Sums of squares for a spin-½ chain with XZX, XZ, ZX and X terms

Each site n ∈ ℤ has a spin ½, with Pauli matrices Xₙ, Yₙ, Zₙ, and

H = Σₙ [XₙZₙ₊₁Xₙ₊₂ − 1.5 (XₙZₙ₊₁ + ZₙXₙ₊₁) + 0.25 Xₙ].

Bound the ground-state energy per site, e, by writing H as a constant plus squares.

Bounds are rounded outwards (lower ones down, upper ones up), but values after ≈ are rounded to the nearest. Gaps come from the printed numbers.

Term by term, e ≥ −4.25. Anticommuting terms do better, with a term shared among its translates where that helps: (−0.75X₁Z₂ − 0.75X₂Z₃)² = 1.125 and (X₁Z₂X₃ − 1.5Z₃X₄)² = 3.25, which leaves 0.25X₁, so e ≥ −0.25 − √1.125 − √3.25 ≥ −3.114.

A square A†A has a nonnegative mean, and a Pauli string's lies in [−1, 1]. Write ≃ for equality once summed over translates.
A = 3 − 2X₁Z₂ − 2X₂Z₃ has A†A = 17 − 12X₁Z₂ − 12X₂Z₃ ≃ 17 − 24X₁Z₂.
B = 8 + X₂ − 6Z₃X₄ + 5X₁Z₂X₃ has B†B = 126 + 16X₂ − 96Z₃X₄ + 80X₁Z₂X₃ − 12X₂Z₃X₄ ≃ 126 + 16X₁ − 96Z₁X₂ + 68X₁Z₂X₃.
The summand of H is then ≃ (1/16) A†A + (1/68) B†B − 793/272 + (1/68) X₁ − (3/34) Z₁X₂, so e ≥ −793/272 − 1/68 − 3/34 = −821/272 ≈ −3.0184.

A better choice:
C = 10 + 2X₃ − 4X₁Z₂ − 4X₂Z₃ − Z₄X₅ + 4X₂Z₃X₄ has C†C = 153 + 40X₃ − 32X₄ − 80X₁Z₂ − 80X₂Z₃ − 20Z₄X₅ − 16X₁Z₂X₃ + 80X₂Z₃X₄ − 4X₃Z₄X₅ + 8X₂Z₃Z₄X₅ + 8X₁Z₂Z₄X₅ ≃ 153 + 8X₁ − 160X₁Z₂ − 20Z₁X₂ + 60X₁Z₂X₃ + 8X₁Z₂Z₃X₄ + 8X₁Z₂Z₄X₅.
D = 12 + 3X₃ + iX₁Y₂ − 5Z₃X₄ − 6Z₄X₅ + 5X₂Z₃X₄ has D†D = 240 − 50X₂ + 72X₃ − 120Z₃X₄ − 144Z₄X₅ + 120X₂Z₃X₄ − 36X₃Z₄X₅ − 10X₁Z₂Z₃X₄ ≃ 240 + 22X₁ − 264Z₁X₂ + 84X₁Z₂X₃ − 10X₁Z₂Z₃X₄.
E = X₃ + 3iX₁Y₂ + 5X₁Z₂ − Z₃X₄ − 3Z₄X₅ has E†E = 45 + 30X₂ + 10X₁Z₂X₃ − 6X₃Z₄X₅ − 10X₁Z₂Z₃X₄ − 30X₁Z₂Z₄X₅ ≃ 45 + 30X₁ + 4X₁Z₂X₃ − 10X₁Z₂Z₃X₄ − 30X₁Z₂Z₄X₅.
The summand of H is then ≃ 0.00938 C†C + 0.00497 D†D + 0.0022 E†E − 2.72694 − 0.00038 X₁ + 0.0008 X₁Z₂ − 0.00032 Z₁X₂ + 0.01092 X₁Z₂X₃ − 0.00334 X₁Z₂Z₃X₄ − 0.00904 X₁Z₂Z₄X₅, so e ≥ −2.75174, after subtracting the sizes of the leftover strings.

Matrix-product states of bond dimension χ give e ≤ −2.6350 (χ = 2), −2.63707 (χ = 4) and −2.63708 (χ = 8 to 32). From its unrounded means, the best has ⟨C†C⟩ = 5.2, ⟨D†D⟩ = 7.8 and ⟨E†E⟩ = 6.5. With their weights these contribute 0.049 + 0.039 + 0.014 = 0.102 to its excess of about 0.115 over −2.75174, and the leftover strings the rest. The best product state found has −2.13226, which puts the correlation energy at about 0.50482. Gaps to −2.63708 below are fractions of that.

A semidefinite program finds the best squares built from all strings, of limited length, in a window of sites, with leftover terms of H bounded by their size:

most factors | most sites spanned | window | strings | e ≥ | gap | time
1 | 1 | 4 | 13 | −4.008 | 272% | 0.01 s
1 | 1 | 12 | 37 | −4.008 | 272% | 0.02 s
2 | 2 | 4 | 40 | −2.670 | 6.5% | 0.03 s
2 | 2 | 10 | 112 | −2.6456 | 1.7% | 0.3 s
2 | 3 | 6 | 100 | −2.6404 | 0.66% | 0.2 s
3 | 3 | 4 | 112 | −2.664 | 5.3% | 0.1 s
3 | 3 | 6 | 208 | −2.6401 | 0.60% | 2 s
2 | 3 | 10 | 184 | −2.63778 | 0.14% | 2 s

So −2.63778 ≤ e ≤ −2.63708. The lower bound comes from the row (2, 3, 10), by a separate certificate that is not printed. The row (2, 3, 6) falls from −2.6404 to −2.6411 when the squares may not use Xₙ anywhere, −2.6409 without YₙXₙ₊₁, −2.6409 without XₙYₙ₊₁, −2.6408 without Zₙ, −2.6408 without Yₙ, −2.6407 without ZₙZₙ₊₁, −2.6407 without ZₙXₙ₊₁ and −2.6407 without XₙZₙ₊₁. Other strings, which it uses no more than these, were not tested.

uncertified mean | best row's optimum | trial state
XₙZₙ₊₁Xₙ₊₂ | −0.673 | −0.675
XₙZₙ₊₁ | 0.605 | 0.605
ZₙXₙ₊₁ | 0.605 | 0.605
Xₙ | −0.593 | −0.595
XₙZₙ₊₁Zₙ₊₂Xₙ₊₃ | 0.280 | 0.279
XₙZₙ₊₁Zₙ₊₃Xₙ₊₄ | 0.505 | 0.504